The second [3,1]D° level of four electrons on a many-valley donor of charge 10, by projecting the repulsion

In an isotropic effective-mass model, four electrons with spin and valley labels are bound to a fixed charge Z = 10. In the continuum and in effective hartree, H = Σᵢ(pᵢ²/2 − 10/rᵢ) + Σᵢ<ⱼ 1/rᵢⱼ. The sector [3,1]D° has an orbital function of Young symmetry [3,1] (three electrons can share an orbital, but not four), L = 2 and odd parity, with multiplets at E₁ ≤ E₂ ≤ …. Enclose E₂.

Bounds and ranges are rounded outwards (lower ends down, upper ends up), with the blocks' levels rounded down. The shares kept and each step's gap come from the printed numbers.

Without repulsion the orbitals lie at −50/n², and [3,1]D° begins with 1s²2p3d (two levels) at −118.056; 1s²2p4d (two levels) at −115.625. So E₂ ≥ −118.056. As Z → ∞ the second level becomes 1s²2p3d. The hydrogenic Slater integrals of 1s²2p3d, in units of Z, are F⁰ = 5/8 for 1s²; F⁰ = 59/243, G¹ = 112/2187 for 1s2p; F⁰ = 1819/16384, G² = 81/65536 for 1s3d; F⁰ = 207677/1953125, F² = 14502/390625, G¹ = 0.03737, G³ = 0.02180 for 2p3d.

For a projector P on pair functions, Cauchy–Schwarz gives 1/r₁₂ ≥ P(P r₁₂ P)⁻¹P (Bazley). With a single function this replaces ⟨1/r₁₂⟩ by 1/⟨r₁₂⟩. At Z = 10 the six pairs of 1s²2p3d [3,1]D° are:
pair | number | ⟨1/r₁₂⟩ | ⟨r₁₂⟩ | share kept
1s² [2]S | 1 | F⁰ = 6.250 | 0.2188 | 73%
1s2p [1,1]P° | 0.0150 | F⁰ − G¹/3 = 2.257 | 0.5381 | 82%
1s2p [2]P° | 1.9850 | F⁰ + G¹/3 = 2.599 | 0.5108 | 75%
1s3d [1,1]D | 1.2279 | F⁰ − G²/5 = 1.108 | 1.061 | 85%
1s3d [2]D | 0.7721 | F⁰ + G²/5 = 1.113 | 1.061 | 85%
2p3d [1,1]D° | 0.7571 | F⁰ − F²/5 + G¹/5 − 3G³/35 = 1.045 | 1.131 | 85%
2p3d [2]D° | 0.2429 | F⁰ − F²/5 − G¹/5 + 3G³/35 = 0.9330 | 1.215 | 88%
Summed over pairs, that keeps 11.2 of a repulsion of 14.7.

Let P cover all pairs from 1s, 2p, 3d, so that an electron outside this set feels no repulsion. Lower all omitted orbitals of each l to the first of them, written for instance ≥4d (Fox). This comparison Hamiltonian splits into blocks. The inner block, with all four in the set, has 17 states, starting at −106.967 and −106.788. The others have infinitely degenerate levels. Here are the lowest few, one for each symmetry of the core, which is named by its largest component:
1s²2p [2,1]P° + ≥4d: −104.138 − 50/16 ≥ −107.263
1s²2p [3]P° + ≥4d: −103.987 − 50/16 ≥ −107.112
1s²3d [2,1]D + ≥3p: −99.082 − 50/9 ≥ −104.638
1s²3d [3]D + ≥3p: −99.079 − 50/9 ≥ −104.635
The first undercuts −106.788, so E₂ ≥ −107.263.

Next we add hydrogenic shells or compact orbitals r^(l+j) exp(−20r), j = 0, 1, …, whose one-electron levels are also replaced by lower bounds. Compact (1,1) means one s and one p in all. At each step E₂ lies above the lesser of the two block columns, and below full CI in the same orbitals, all verified in interval arithmetic. Gaps are relative to 13.536, the best CI energy's rise above −118.056, and times leave out the integrals and the other moves.
step | added | states | inner block's second level | lowest other block | CI | gap | seconds | other moves tried, and their gaps
1 | 1s, 2p, 3d | 17 | −106.788 | [2,1]P° + ≥4d at −107.263 | −103.379 | 29% | 0.1 | –
2 | compact (1,1) | 88 | −105.652 | [2,1]P° + ≥4d at −106.135 | −103.493 | 20% | 0.06 | 4d: 22%
3 | 4d | 268 | −105.680 | [2,1]P° + ≥5d at −105.005 | −103.904 | 13% | 0.1 | compact (2,2,1): 15%
4 | compact (2,2,1) | 1350 | −105.255 | [2,1]P° + ≥5d at −104.609 | −104.075 | 8.7% | 0.3 | 3p, 5d: 9.1%
5 | 3p, 5d | 3736 | −105.126 | [2,1]P° + ≥6d at −103.898 | −104.421 | 5.2% | 0.8 | compact (3,3,2,1): 6.1%; 4f: 8.6%
6 | compact (3,3,2,1) | 13598 | −104.935 | [2,1]P° + ≥6d at −103.736 | −104.484 | 3.3% | 2.8 | 4p, 6d: 4.7%; 4f: 5.1%
7 | compact (5,4,3,2) | 39048 | −104.839 | [2,1]P° + ≥6d at −103.656 | −104.520 | 2.4% | 13 | 4p, 6d: 2.9%; 4f: 3.2%
Step 3 moves the limiting block's ≥4d to ≥5d, worth 50(1/16 − 1/25) = 1.13, and the bound, now set by the inner block, gains 0.455. Thus −104.839 ≤ E₂ ≤ −104.520, from step 7.

These diagnostics are uncertified, and use unrounded values. The last CI state's repulsion of 12.3 comes mainly from the pair symmetries below. The fourth column is the share that the projection misses in each step's own CI state. The last is how far the second inner level, whichever state that then is, falls if this symmetry's repulsion is dropped.
symmetry | pairs | repulsion | missed at steps 1–7 | fall
[2]S | 1.00 | 5.94 | 27%, 6.5%, 6.5%, 3.2%, 3.2%, 2.3%, 1.8% | 5.99
[2]P° | 1.98 | 4.01 | 24%, 15%, 15%, 6.8%, 3.9%, 1.8%, 1.1% | 3.25
[1,1]D | 1.22 | 0.979 | 15%, 15%, 3.0%, 2.6%, 2.2%, 1.7%, 1.2% | 0.224
[2]D | 0.78 | 0.608 | 15%, 15%, 2.7%, 2.4%, 2.1%, 1.5%, 1.1% | 0.470
[1,1]D° | 0.76 | 0.564 | 15%, 15%, 4.6%, 4.5%, 4.8%, 4.6%, 4.3% | 0.194
[2]D° | 0.24 | 0.165 | 12%, 12%, 4.4%, 4.1%, 3.0%, 2.9%, 2.8% | 0.0537
In all 0.20 is missed, 54% of it in [2]S pairs, against a last gap of 0.319. Traces aside, the CI state (in brackets, the inner block's) has 1.999 (2.000) s, 1.000 (1.000) p and 1.000 (1.000) d electrons, and in unscreened orbitals it includes 75% (80%) 1s²2p3d, 17% (13%) 1s²2p4d, 5.6% (4.3%) 1s²3p3d and 1.1% (0.59%) 1s²3p4d.

A core with L = 0 and even parity can't couple with a free electron to D°. The [3,1]D° continuum starts at the lowest [2,1]P° level of three electrons, which a separate calculation puts in [−102.11, −102.10]. So E₂ is bound by 2.41 to 2.74. Step 7's other eigenvalues put E₁ in [−105.124, −104.858]. With the inner block's next level in place of its second, the lower bound on E₃ first clears −104.520 at step 5, with −104.103, and reaches −103.858 at step 7, which proves E₃ − E₂ ≥ 0.662.

Beyond first order, Δ = E₂ + (85/72)Z² − 1.46795Z lies in [−1.463, −1.143]. Projection and CI at other charges give:
Z = 6 (1s, 2p–3p, 3d–6d + 14 compact): E₂ in [−35.000, −34.871], Δ in [−1.308, −1.178]
Z = 18 (1s, 2p–3p, 3d–4d, 4f + 14 compact): E₂ in [−357.872, −357.144], Δ in [−1.796, −1.067]